Slowest relaxation of a stirred mixture of 3 species

N particles react by
2A ⇌ A + C, k = 3 forward, 3 back
A + B ⇌ A + C, k = 3 forward, 3 back
A + B ⇌ B + C, k = 1 forward, 1 back
B + C ⇌ 2C, k = 2 forward, 2 back
at rates k·nn′/N, or k·n(n − 1)/N for like reactants. Bound the master equation's least nonzero decay rate Δ, over all compositions, as N → ∞.

All bounds are rounded outwards (lower ones down, upper ones up). The percentage width comes from the printed bounds.

Write dp/dt = −Hp/N. Detailed balance holds at A:B:C = 1:1:1, so H is similar to a sum of positive terms hᵢⱼ, one for each pair of particles. Two particles: H = [[6,0,−3,0,0], [0,4,−3,−1,0], [−6,−3,6,0,0], [0,−1,0,3,−4], [0,0,0,−2,4]] on AA,AB,AC,BC,CC; and H = 0 on any other pair. So a pair term has norm at most 10.955.

Upper bounds. The fractions obey a′ = −3a² − ab + 3ac + bc, b′ = −3ab + 3ac − 2bc + 2c², c′ = 3a² + 4ab − 6ac + bc − 2c². Near an equilibrium, linear observables are eigenfunctions up to an error of order 1/√N, so each nonzero eigenvalue x of the linearized dynamics is at least Δ. Among the species present, its matrix is minus the Jacobian. For absent species it is instead minus the rate matrix of one such particle in that background, which counts as lost when a reaction leaves two of them. For example, by composition A:B:C,
0:1:0 has [[4,0,−1], [0,0,0], [−1,0,3]], x(x² − 7x + 11) = 0, so Δ ≤ (7 − √5)/2 ≤ 2.382.
1:1:1 has [[4,0,−4], [0,5,−5], [−4,−5,9]]/3, x(3x² − 18x + 20) = 0, so Δ ≤ (9 − √21)/3 ≤ 1.4725.

Lower bounds. H² sums products of pair terms that coincide (≥ 0), share one particle (T) or are disjoint (R ≥ 0). If T + tR ≥ κH for n particles and some fixed t, averaging over the n-subsets of N particles gives T + tR(n − 3)/(N − 3) ≥ κH(N − 2)/(n − 2). For large N the left side is at most H², so Δ ≥ κ/(n − 2). For n = 3, κ is the least generalized eigenvalue away from the zero mode. On the class of connected states on which H acts:
AAA,AAB,AAC,ABB,ABC,ACC,BBC,BCC,CCC: H = [[18,0,−6,0,0,0,0,0,0], [0,14,−6,0,−4,0,0,0,0], [−18,−6,18,0,0,−6,0,0,0], [0,0,0,8,−3,0,−2,0,0], [0,−8,0,−6,13,−10,0,−2,0], [0,0,−6,0,−5,16,0,0,0], [0,0,0,−2,0,0,6,−4,0], [0,0,0,0,−1,0,−4,10,−12], [0,0,0,0,0,0,0,−4,12]], T = [[270,18,−144,0,0,36,0,0,0], [54,158,−132,6,−65,72,0,8,0], [−432,−132,324,0,42,−132,0,0,0], [0,6,0,34,−33,30,−14,10,0], [0,−130,84,−66,164,−202,14,−32,12], [108,72,−132,30,−101,192,0,4,0], [0,0,0,−14,7,0,20,−36,48], [0,8,0,10,−16,4,−36,106,−180], [0,0,0,0,2,0,16,−60,120]], κ = −0.01939
That proves nothing.

Lower bounds on Δ as n grows. Knabe's version uses only the n-particle gap ε and the pair term's norm, and the other columns are κ/(n − 2):
n | largest matrix | gap ε of H ≥ | Knabe (ε − 10.955)/(n − 2) | t = 0 | t = 1 | t = 100 | seconds
3 | 9 | 1.886 | none | fails (≈ −0.019) | fails (≈ −0.019) | fails (≈ −0.019) | 0.01
4 | 14 | 2.986 | none | 0.0705 | 0.176 | 0.868 | 0.02
5 | 20 | 4.144 | none | 0.138 | 0.336 | 1.17 | 0.02
7 | 35 | 6.67 | none | 0.236 | 0.592 | 1.414 | 0.03
10 | 65 | 10.97 | 0.00187 | 0.330 | 0.862 | 1.460 | 0.04
15 | 135 | 18.54 | 0.583 | 0.420 | 1.09 | 1.4668 | 0.09
25 | 350 | 33.42 | 0.976 | 0.499 | 1.25 | 1.4694 | 0.8

So 1.4694 ≤ Δ ≤ 1.4725, a width of 0.21% of the upper bound. A worst state (uncertified) at n = 25, t = 100 has mean composition 34:34:32%, against 33:33:33% (100% in all before rounding) for the best equilibrium above.